Stark shift of methacrylic acid at 5 kV/cm

Treat methacrylic acid (SMILES C=C(C)C(=O)O), with the dihedrals O(terminal)–C–C–C(also bonded to H and H) near 180° and O–C–O–H near 0°, as a rigid rotor with principal axes a, b and c, ignoring nuclear spin and any torsion or inversion (whose tunnelling can average away a component of a real dipole). Its calculated dipole (B3LYP/def2-SVPD) is 0.85 D along the a axis and 1.59 D along the b axis. With no angular momentum about the field, a state is a function of the field's direction n = (x, y, z) in the frame (a, b, c). In GHz, with its rounded rotational constants, a coupling of 0.5034 per D·kV/cm and L = −i n×∇ on the unit sphere,

H = 5.35 L_x² + 3.49 L_y² + 2.14 L_z² − 2.14x − 4y.

Bound its lowest eigenvalue E, and how well 5 kV/cm orients the dipole. All claims are about this model, not about experiment.

Bounds, including derived ones and any figure marked "at least", are rounded outwards (lower ones down, upper ones up), and the field term's minimum is rounded down. Gaps and percentages come from the printed bounds.

The field term alone gives E ≥ −4.53648. To use the kinetic energy, take Barta's bound E ≥ min Hψ/ψ with ψ = exp(k·n). The linear part of this local energy is (5.63k_x − 2.14)x + (7.49k_y − 4)y, when k_z = 0, and the rest is −5.35(n×k)_x² − 3.49(n×k)_y² − 2.14(n×k)_z². Cancelling the linear part, with k ≈ (0.38, 0.534, 0), proves E ≥ −2.04. The better choice k = (0.27, 0.4, 0) has

Hψ/ψ ≈ −0.6199x − 1.004y − 0.3424x² + 0.4622xy − 0.156y² − 1.1104z².

Add 1.111(x² + y² + z² − 1), which is zero, and complete the squares:

0.7686(x + 0.3007y − 0.4033)² + 0.8855(y − 0.4617)² + 0.000579z² − 1.4247.

Done in exact fractions, this gives E ≥ −1.425.

From above, k = (0.34, 0.49, 0) has |⟨n⟩| = coth 2|k| − 1/(2|k|) = 0.364365, with |k| = 0.596406, and energy (0.364365/0.596406)(2.815·0.34² + 3.745·0.49² − 2.14·0.34 − 4·0.49). Hence E ≤ −0.8938.

For a convergent ladder, keep the spherical harmonics up to J, and within the rest replace the field term by its minimum, about −4.53648. That lowers H and leaves only shell J + 1 coupled; higher shells lie above 2.14(J + 2)(J + 3) − 4.53648. At J = 0 the coupled levels solve E = −2.14²/[3(1.094 − E)] − 4²/[3(2.954 − E)], the rest of shell 1 lies at 4.304, and the bound is the least of all these.

J | lower | Ritz (upper) | gap/|E| | time
0 | −1.7 | 0 | 189% | 4 ms
1 | −0.909 | −0.872 | 4.1% | 5 ms
2 | −0.89999 | −0.89976 | 0.026% | 7 ms
3 | −0.89996030 | −0.89995978 | 5.8×10⁻⁵% | 6 ms
4 | −0.89996026 | −0.89996025 | 1.1×10⁻⁶% | 7 ms

So the exponentials miss E by 58% from below and 0.68% from above, and the ladder passes them at J = 1 and J = 2. Second-order perturbation theory, −(2.14²/5.63 + 4²/7.49)/3 = −0.9832, is too low by at least 0.083. Harmonic libration about the field, with quanta 4.406 and 6.692, gives half their sum less 4.53648, or 1.0125, too high by at least 1.9. Taken alone, the dipole along a gives [−0.26229, −0.26228] and the dipole along b gives [−0.66981, −0.66980]; their sum is too low by at least 0.032.

E is concave in the field, and its slope against the relative field is −√(2.14² + 4²)⟨cos⟩, for the angle between dipole and field. At 4.95 and 5.05 kV/cm it is at least −0.88341 and −0.91665, against at most −0.89996 midway. So (−0.88341 + 0.89996)/0.01 ≤ √(2.14² + 4²)⟨cos⟩ ≤ (−0.89996 + 0.91665)/0.01, and for methacrylic acid ⟨cos⟩ lies in [0.3648, 0.3680]. The last Ritz state has ⟨n⟩ = (0.21, 0.303, 0), uncertified, for a dipole along (0.472, 0.882, 0). The next eigenvalue of this H, 5.63 above E without a field, lies in [5.434274, 5.434275] by the last row's matrices, which is 6.33423 to 6.33424 above it.

Gaps and ratios use the printed bounds unless stated. Intermediate decimals and uncertified values are each rounded from full precision, but the libration estimate uses the printed ones. The comparisons with E use the table's best bounds, which are tighter than the worked exponentials'.